A wire with four sharp bends

A hard-walled strip of width 1 has mitred corners. Its centre line comes from infinity, turns 75° left at A, runs 1, turns 30° left at B, runs 1, turns 60° left at C, runs 1, turns 60° right at D, and goes on for ever. Bound the eigenvalues λₙ of −∇² below the continuum's edge π².

Bounds are rounded outwards (lower ones down, upper ones up). Gaps and binding energies come from the printed numbers.

Let the two leads start 1/4 beyond the first and last inner corners. Cut each lead off. A hard wall at the cut raises the levels. A Robin wall with the coefficient κ = √(t − ε), where t is that lead's threshold, can only lower any level that lies below the energy ε. With ε at the edge, finite elements (Lehmann–Goerisch from below, Ritz from above) bracket the count:

lead kept, in widths | Robin levels ≥ | hard levels ≤ | count | time
0 | 8.974, 9.539, 11.92 | 9.876 | 0 to 2 | 0.5 s
1/2 | 9.149, 9.642, 11.25 | 9.528, 10.56 | 1 to 2 | 0.6 s
3/2 | 9.260, 9.719, 10.51 | 9.338, 10.01 | 1 to 2 | 0.3 s

Putting ε at each level gives the lower bounds below, and trial tails that decay at the rate κ give the upper ones. Binding is the edge minus the upper bound.

n | κ | lower | upper | binding/edge | gap/binding
1 | 0.7571 | 9.29574 | 9.29601 | 5.81% | 0.047%
2 | 0.2879 | 9.78610 | 9.78657 | 0.84% | 0.57%

So exactly two levels lie below the edge, and the hard walls miss one. By the same method, a lone bend has its lowest level in [9.8597, 9.8599] at 30°, [9.7195, 9.7199] at 60° and [9.5159, 9.5166] at 75°. So by the upper bounds λ₁ binds 1.62 times as strongly as the sharpest bend alone. The table gives the trial probabilities (uncertified).

n | AB | BC | CD | both ends
1 | 24.3% | 21.9% | 18.8% | 35.0%
2 | 8.0% | 2.0% | 13.4% | 76.6%